A particle in a polyomino of 13 squares with two partitions

· A · · ·
B C D E F
G H I J K
L M · · ·

A to M are unit squares. Walls of zero thickness stand between E and J and between G and L. Bound the lowest eigenvalue λ of the continuum −∇² in the lettered region, with ψ = 0 on its walls. How is the kinetic energy shared between the directions?

Bounds, including the ranges in percent, are rounded outwards (lower ones down, upper ones up). Gaps and those ranges come from the printed bounds.

Enlarging the region lowers λ, so the enclosing 5×4 box gives λ ≥ π²(1/25 + 1/16) ≥ 1.011. Rounding it into a disc of the same area 13 also lowers it (Faber–Krahn), so λ ≥ 2.4048²π/13 ≥ 1.397. Along a wall-to-wall chord of length ℓ, the kinetic energy is at least π²/ℓ² per unit probability. Summed over the axis-parallel chords through a point, 1/ℓ² is 1/25 + 1/16 = 41/400 in C and H; 1/25 + 1/4 = 29/100 in B, D, F, G, I and K; 1/16 + 1/4 = 5/16 in M; 1/25 + 1 = 26/25 in E and J; 1/16 + 1 = 17/16 in A; 1/4 + 1 = 5/4 in L. So λ ≥ 41π²/400 ≥ 1.011.

The inscribed 3×2 rectangle BCDGHI gives λ ≤ 13π²/36 ≤ 3.565. A better trial state mixes the normalized ground states of two rectangles, each extended by zero: u₁ on BCDGHI (3×2, level 3.565) and u₂ on ACHM (1×4, level 10.49). Where they overlap, (∫uᵢuⱼ, ∫∇uᵢ·∇uⱼ) is (0.607, 1.05) for u₁u₂. These are rounded to the safe side, and ψ = 5u₁ + u₂ has ∫ψ² ≥ 32.07 and ∫|∇ψ|² ≤ 110.115, so λ ≤ 3.434.

Hersch's method gives each shared edge its own number p, and adds p∫ψ² over that edge to the energy on one side and −p∫ψ² on the other, which changes nothing in total. Each square then separates into intervals with these Robin coefficients at their ends (∞ at walls), and λ is at least the lowest square's level. The table gives each interval's two coefficients and its ground state, with rounded constants and coordinates measured within the square, and adds up the exact levels, each rounded down.

square | x ends: ground state | y ends: ground state | level ≥
A | (∞, ∞): sin(πx) | (−2.71, ∞): sinh(2.68(1−y)) | 9.869 − 7.209 = 2.660
B | (∞, −0.9): sin(0.542x) | (−0.06, ∞): sin(1.53(1−y)) | 0.294 + 2.345 = 2.639
C | (0.9, 0.61): cos(1.15x − 0.66) | (−0.03, 2.71): sin(1.14(1−y) + 0.40) | 1.324 + 1.310 = 2.634
D | (−0.61, 2.68): sin(0.506(1−x) + 0.19) | (−0.05, ∞): sin(1.54(1−y)) | 0.255 + 2.366 = 2.621
E | (−2.68, 0.95): cosh(2.69(1−x) + 0.37) | (∞, ∞): sin(πy) | −7.246 + 9.869 = 2.623
F | (−0.95, ∞): sin(0.385(1−x)) | (0.01, ∞): sin(1.58(1−y)) | 0.148 + 2.487 = 2.635
G | (∞, −0.98): sin(0.244x) | (∞, 0.06): sin(1.61y) | 0.059 + 2.585 = 2.644
H | (0.98, 0.7): cos(1.21x − 0.68) | (1.89, 0.03): sin(1.08y + 0.52) | 1.457 + 1.165 = 2.622
I | (−0.7, 2.68): sin(0.250(1−x) + 0.093) | (∞, 0.05): sin(1.60y) | 0.062 + 2.566 = 2.628
J | (−2.68, 0.94): cosh(2.69(1−x) + 0.36) | (∞, ∞): sin(πy) | −7.247 + 9.869 = 2.622
K | (−0.94, ∞): sin(0.422(1−x)) | (∞, −0.01): sin(1.56y) | 0.177 + 2.447 = 2.624
L | (∞, −2.71): sinh(2.68x) | (∞, ∞): sin(πy) | −7.209 + 9.869 = 2.660
M | (2.71, ∞): sin(2.41(1−x)) | (∞, −1.89): sinh(1.79y) | 5.826 − 3.193 = 2.633

Hence λ ≥ 2.621, set by D. Subdividing tightens this. Each row below uses the optimal p on its grid for the lower bound, and Rayleigh–Ritz with piecewise biquadratic functions for the upper one. Graded parts grow as 1:3:5:… from both ends.

parts per side | numbers p | functions | lower | upper | gap/upper | time
1 | 15 | 30 | 2.630 | 2.996 | 12% | 6 ms
2 equal | 82 | 164 | 2.710 | 2.946 | 8.0% | 20 ms
4 equal | 372 | 744 | 2.795 | 2.920 | 4.3% | 40 ms
8 equal | 1576 | 3152 | 2.846 | 2.909 | 2.2% | 0.1 s
8 graded | 1576 | 3152 | 2.873 | 2.901 | 0.97% | 0.1 s
16 graded | 6480 | 12960 | 2.8903 | 2.8986 | 0.29% | 0.6 s

The certificate's 2.621 closes 82% of the gap between Faber–Krahn's 1.397 and the upper bound 2.8986.

Let T be the ground state's kinetic energy along the x axis. Multiplying that term by t is the same as dividing lengths along the axis by √t, and the new level is at most 2.8986 + (t − 1)T.

t | lower | upper | hence
0.25 | 1.7163 | 1.7255 | T ≤ 1.58
0.64 | 2.434 | 2.447 | T ≤ 1.30
0.81 | 2.659 | 2.673 | T ≤ 1.27
1.21 | 3.113 | 3.129 | T ≥ 1.02
1.44 | 3.346 | 3.362 | T ≥ 1.01
4 | 5.386 | 5.420 | T ≥ 0.829

With 2.8903 ≤ λ ≤ 2.8986, T is 35% to 44% of λ along x (the best trial state has 39.3%).